The quadrupole moment Θ_xx of 1H-1,2,4-triazole from energy bounds alone

1H-1,2,4-Triazole, C₂H₃N₃, is the planar ring NH–N–CH–N–CH, numbered 1 to 5 in that order. The ring atoms lie on a circle in the yz plane, with z pointing from its centre to N1 and numbers increasing from +z towards +y, and outside bonds are radial. It has N1–N2 = 1.33, N2–C3 = 1.32, C3–N4 = 1.36, N4–C5 = 1.31, C5–N1 = 1.37, N–H = 1.01 and C–H = 1.09 Å. Ĥ is the Coulomb Hamiltonian of 6 π electrons (30 more are frozen) in 5 orbitals: π₁² π₂² π₃² of Hartree–Fock (RHF) in cc-pVDZ, and the 2 virtual π combinations closest to the STO-3G space. Its rounded integrals define a finite-basis problem, not the continuum one. Energies are in mEh, with totals counted from E(RHF) = −240.814 Eh. The Fock levels are π₁ −632 (39% on N1), π₂ −413 (46% on N4), π₃ −366 (37% on N2), π₄ 245 (34% on C5) and π₅ 326 (37% on C3). Percentages are uncertified weights of orbitals on atoms and, below, of vectors in excitations i → a of the RHF determinant (only the largest are listed).

ψ is the lowest of 50 ¹A′ states (in Cs), and A is the quadrupole moment Θ_xx, ½Σq(3x² − r²) over all charges q, about the centre of nuclear charge (in ea₀²). Operators are projected on these states. Enclose ⟨A⟩ in ψ from the concavity of the lowest energy of Ĥ + λA, using a sharp floor under the second level and these trial states, found anew at each λ in fixed orbitals: Ritz vectors in the Hartree–Fock determinant's Krylov spaces. Bounds are rounded outwards. Widths are taken from the printed bounds; other table entries, intermediate steps and diagnostics use unrounded values.

As exceptions, the worked example's bounds on ⟨A⟩, its δ, each λ* and ratios quoted in the text come from the printed numbers. The Ritz bound U is rounded up, and Temple's L down.

Shell by shell, RHF gives −8.718 (nuclei and frozen electrons) + 2×0.617 (π₁) + 2×1.167 (π₂) + 2×1.106 (π₃) ≈ −2.94. A's spectrum lies between A₋ = −3.1 and A₊ = 1.31. With ψ as a trial state, the lowest ¹A′ level of Ĥ + λ(A + 2.94) obeys E₀(λ) ≤ E₀(0) + λ(⟨A⟩ + 2.94). So ⟨A⟩ is enclosed by a Ritz bound U ≥ E₀(0) and Temple's L = E − σ²/(β − E) ≤ E₀(±λ), where E and σ are a trial state's mean energy and spread. β is the second level (at λ = 0, 42% π₂ → π₄) rounded down, and is proved by an untimed Cholesky factorization after lifting the lowest state. λ is in mEh per ea₀².

Krylov 4 (4 functions) has U = −53.871. At λ = 50, L = −50.1196 − 12.307²/(317 + 50.1196) ≈ −50.533, so ⟨A⟩ ≥ −2.94 + (−50.533 + 53.871)/50 ≈ −2.874. At λ = −50, L = −59.6449 − 15.559²/(219 + 59.6449) ≈ −60.514, so ⟨A⟩ ≤ −2.94 + (−53.871 + 60.514)/50 ≈ −2.807.
λ | E | σ | β | L | ⟨A⟩
−200 | −95.644 | 29.9 | 40 | −102.248 | ≤ −2.698
−100 | −67.988 | 19.0 | 164 | −69.547 | ≤ −2.783
−50 | −59.645 | 15.6 | 219 | −60.514 | ≤ −2.807
−20 | −55.911 | 14.1 | 250 | −56.557 | ≤ −2.805
−10 | −54.850 | 13.6 | 260 | −55.442 | ≤ −2.782
0 | −53.872 | 13.3 | 270 | −54.418 | –
10 | −52.975 | 13.0 | 280 | −53.482 | ≥ −2.902
20 | −52.154 | 12.7 | 289 | −52.631 | ≥ −2.878
50 | −50.120 | 12.3 | 317 | −50.533 | ≥ −2.874
100 | −47.981 | 12.5 | 362 | −48.365 | ≥ −2.885
200 | −47.390 | 15.3 | 443 | −47.870 | ≥ −2.910

Summed over excited states, the uncertified curvature −E₀″(0) is χ = 2×0.171²/553 (51% π₁ → π₄) + 2×0.171²/629 (64% π₁ → π₅) + 2×0.202²/660 (45% π₃² → π₄²) + 2×0.167²/753 (30% π₂ π₃ → π₄ π₅) + … ≈ 0.000828. If the uncertainty δ = U − L(0) = 0.547 and χ stayed constant, ±λ would give a width of 2δ/λ + χλ, which is least, 0.060, at λ* = √(1.094/0.000828) ≈ 36. Of the actual 0.067, rounding aside, about 63% comes from curvature, 27% from the errors of L and the rest from the error of U. Upper bounds E cannot replace L: doing so at λ = ±2 would claim [−2.84711, −2.84551], and miss the true −2.84518.

For each trial space, trying round λ in a range set by λ*, the excitation gap and A's spread, and with the width in units of 0.0936, the distance from RHF's −2.9388 to the uncertified true −2.8452:
trial | dimension | ms each | δ | λ* | best λ tried | lower | upper | width
RHF | 1 | <0.1 | 180 | 660 | 1000, −100 | A₋ | 0.1 | 34
Krylov 2 | 2 | 0.1 | 17 | 200 | 200, −100 | −2.97 | −2.48 | 5.2
Krylov 4 | 4 | 0.3 | 0.55 | 36 | ±50 | −2.874 | −2.807 | 0.72
Krylov 6 | 6 | 0.5 | 0.022 | 7.3 | ±10 | −2.852 | −2.838 | 0.15
Krylov 8 | 8 | 0.6 | 0.00067 | 1.3 | ±1 | −2.8463 | −2.8440 | 0.025

From Krylov 4 to Krylov 8, δ shrinks 820-fold and the width 29-fold. The RHF value, −2.93883, is first excluded by Krylov 4, and Krylov 8 proves that correlation in this space raises ⟨A⟩ by 0.0925 to 0.0949 ea₀². ⟨A⟩ is negative, as Krylov 2 is the first to prove. Of the uncertified shift, 0.094, changes of occupation (chiefly π₁ −0.021, π₂ −0.037, π₃ −0.067, π₄ +0.071 and π₅ +0.054) supply 0.102. The other −0.008 is off-diagonal, A_pq times the density matrix, with its largest terms from π₃–π₄ (2×0.131×(−0.0195) ≈ −0.0051), π₁–π₂ (2×0.168×0.0124 ≈ 0.0042) and π₁–π₅ (2×0.185×(−0.00994) ≈ −0.0037).